Frustration among eight commuting Pauli strings on four qubits

Each site has a spin ½ with Pauli matrices X, Y, Z, and a string is a product of these. Using the relations among its commuting terms, find the lowest eigenvalue E₀ of
  (a) H = X₁X₂ + 2X₁Y₃ − 2X₁X₄ − 2X₂Y₃ − X₂X₄ − 2Y₃X₄ − 2Z₁Z₂X₃Y₄ + 2Y₁Z₂Z₃Y₄
  (b) H = 2Z₁X₂ + Z₁Y₃ + 3Z₁Y₄ + 2X₂Y₃ − 2X₂Y₄ − Y₃Y₄ − Y₁Z₂Z₃X₄ − X₁Z₂X₃X₄
  (c) H = −3X₁Y₂ − 3X₁Z₃ + X₁X₄ − 3Y₂Z₃ + 2Y₂X₄ − 3Z₃X₄ − 3Z₁X₂X₃Y₄ − 3Y₁Z₂X₃Y₄
  (d) H = −Z₁Y₂ − Z₁Z₃ + Z₁X₄ − Y₂Z₃ − Y₂X₄ − Z₃X₄ − X₁Z₂Y₃Z₄ + X₁X₂Y₃Y₄

(a) Give each string the sign that H favours: g₁ = −X₁X₂, g₂ = −X₁Y₃, g₃ = X₁X₄, g₄ = X₂Y₃, g₅ = X₂X₄, g₆ = Y₃X₄, g₇ = Z₁Z₂X₃Y₄, g₈ = −Y₁Z₂Z₃Y₄. With the projectors uₖ = (1 − gₖ)/2,
  H = −14 + 2u₁ + 4u₂ + 4u₃ + 4u₄ + 2u₅ + 4u₆ + 4u₇ + 4u₈.

Where a product is −1, at least one factor is −1. Among the frustrated products are
  g₁g₃g₅ = (−X₂X₄)(X₂X₄) = −1, so u₁ + u₃ + u₅ ≥ 1
  g₂g₃g₆ = (−Y₃X₄)(Y₃X₄) = −1, so u₂ + u₃ + u₆ ≥ 1
  g₂g₇g₈ = (Y₁Z₂Z₃Y₄)(−Y₁Z₂Z₃Y₄) = −1, so u₂ + u₇ + u₈ ≥ 1
With weights 2, 2 and 2 they add up to 2u₁ + 4u₂ + 4u₃ + 2u₅ + 2u₆ + 2u₇ + 2u₈ ≥ 6. No coefficient exceeds H's, so E₀ ≥ −14 + 6 = −8.

The strings g₁, g₂, g₃ and g₇ are independent, so some state has g₁ = g₂ = −1, g₃ = g₇ = 1. In it
  g₄ = g₁g₂ = 1
  g₅ = −g₁g₃ = 1
  g₆ = −g₂g₃ = 1
  g₈ = −g₂g₇ = 1
It pays for g₁ and g₂, and has energy −14 + 2 + 4 = −8. The bounds meet, so E₀ = −8.

(b) Let g₁ = −Z₁X₂, g₂ = −Z₁Y₃, g₃ = −Z₁Y₄, g₄ = −X₂Y₃, g₅ = X₂Y₄, g₆ = Y₃Y₄, g₇ = Y₁Z₂Z₃X₄, g₈ = X₁Z₂X₃X₄. Then
  H = −13 + 4u₁ + 2u₂ + 6u₃ + 4u₄ + 4u₅ + 2u₆ + 2u₇ + 2u₈.

Among the frustrated products are
  g₁g₂g₄ = (X₂Y₃)(−X₂Y₃) = −1, so u₁ + u₂ + u₄ ≥ 1
  g₄g₅g₆ = (−Y₃Y₄)(Y₃Y₄) = −1, so u₄ + u₅ + u₆ ≥ 1
With weights 2 and 2 they add up to 2u₁ + 2u₂ + 4u₄ + 2u₅ + 2u₆ ≥ 4, so E₀ ≥ −13 + 4 = −9.

The strings g₁, g₂, g₃ and g₇ are independent, so some state has g₁ = g₃ = g₇ = 1, g₂ = −1. In it
  g₄ = −g₁g₂ = 1
  g₅ = g₁g₃ = 1
  g₆ = g₂g₃ = −1
  g₈ = −g₂g₇ = 1
It pays for g₂ and g₆, and has energy −13 + 2 + 2 = −9. The bounds meet, so E₀ = −9.

(c) Let g₁ = X₁Y₂, g₂ = X₁Z₃, g₃ = −X₁X₄, g₄ = Y₂Z₃, g₅ = −Y₂X₄, g₆ = Z₃X₄, g₇ = Z₁X₂X₃Y₄, g₈ = Y₁Z₂X₃Y₄. Then
  H = −21 + 6u₁ + 6u₂ + 2u₃ + 6u₄ + 4u₅ + 6u₆ + 6u₇ + 6u₈.

Among the frustrated products are
  g₁g₇g₈ = (−Y₁Z₂X₃Y₄)(Y₁Z₂X₃Y₄) = −1, so u₁ + u₇ + u₈ ≥ 1
  g₂g₃g₆ = (−Z₃X₄)(Z₃X₄) = −1, so u₂ + u₃ + u₆ ≥ 1
  g₄g₅g₆ = (−Z₃X₄)(Z₃X₄) = −1, so u₄ + u₅ + u₆ ≥ 1
With weights 6, 2 and 4 they add up to 6u₁ + 2u₂ + 2u₃ + 4u₄ + 4u₅ + 6u₆ + 6u₇ + 6u₈ ≥ 12, so E₀ ≥ −21 + 12 = −9.

The strings g₁, g₂, g₃ and g₇ are independent, so some state has g₁ = g₂ = g₃ = g₇ = 1. In it
  g₄ = g₁g₂ = 1
  g₅ = g₁g₃ = 1
  g₆ = −g₂g₃ = −1
  g₈ = −g₁g₇ = −1
It pays for g₆ and g₈, and has energy −21 + 6 + 6 = −9. The bounds meet, so E₀ = −9.

(d) Let g₁ = Z₁Y₂, g₂ = Z₁Z₃, g₃ = −Z₁X₄, g₄ = Y₂Z₃, g₅ = Y₂X₄, g₆ = Z₃X₄, g₇ = X₁Z₂Y₃Z₄, g₈ = −X₁X₂Y₃Y₄. Then
  H = −8 + 2u₁ + 2u₂ + 2u₃ + 2u₄ + 2u₅ + 2u₆ + 2u₇ + 2u₈.

Among the frustrated products are
  g₂g₃g₆ = (−Z₃X₄)(Z₃X₄) = −1, so u₂ + u₃ + u₆ ≥ 1
  g₅g₇g₈ = (X₁X₂Y₃Y₄)(−X₁X₂Y₃Y₄) = −1, so u₅ + u₇ + u₈ ≥ 1
With weights 2 and 2 they add up to 2u₂ + 2u₃ + 2u₅ + 2u₆ + 2u₇ + 2u₈ ≥ 4, so E₀ ≥ −8 + 4 = −4.

The strings g₁, g₂, g₃ and g₇ are independent, so some state has g₁ = g₂ = g₃ = g₇ = 1. In it
  g₄ = g₁g₂ = 1
  g₅ = −g₁g₃ = −1
  g₆ = −g₂g₃ = −1
  g₈ = g₁g₃g₇ = 1
It pays for g₅ and g₆, and has energy −8 + 2 + 2 = −4. The bounds meet, so E₀ = −4.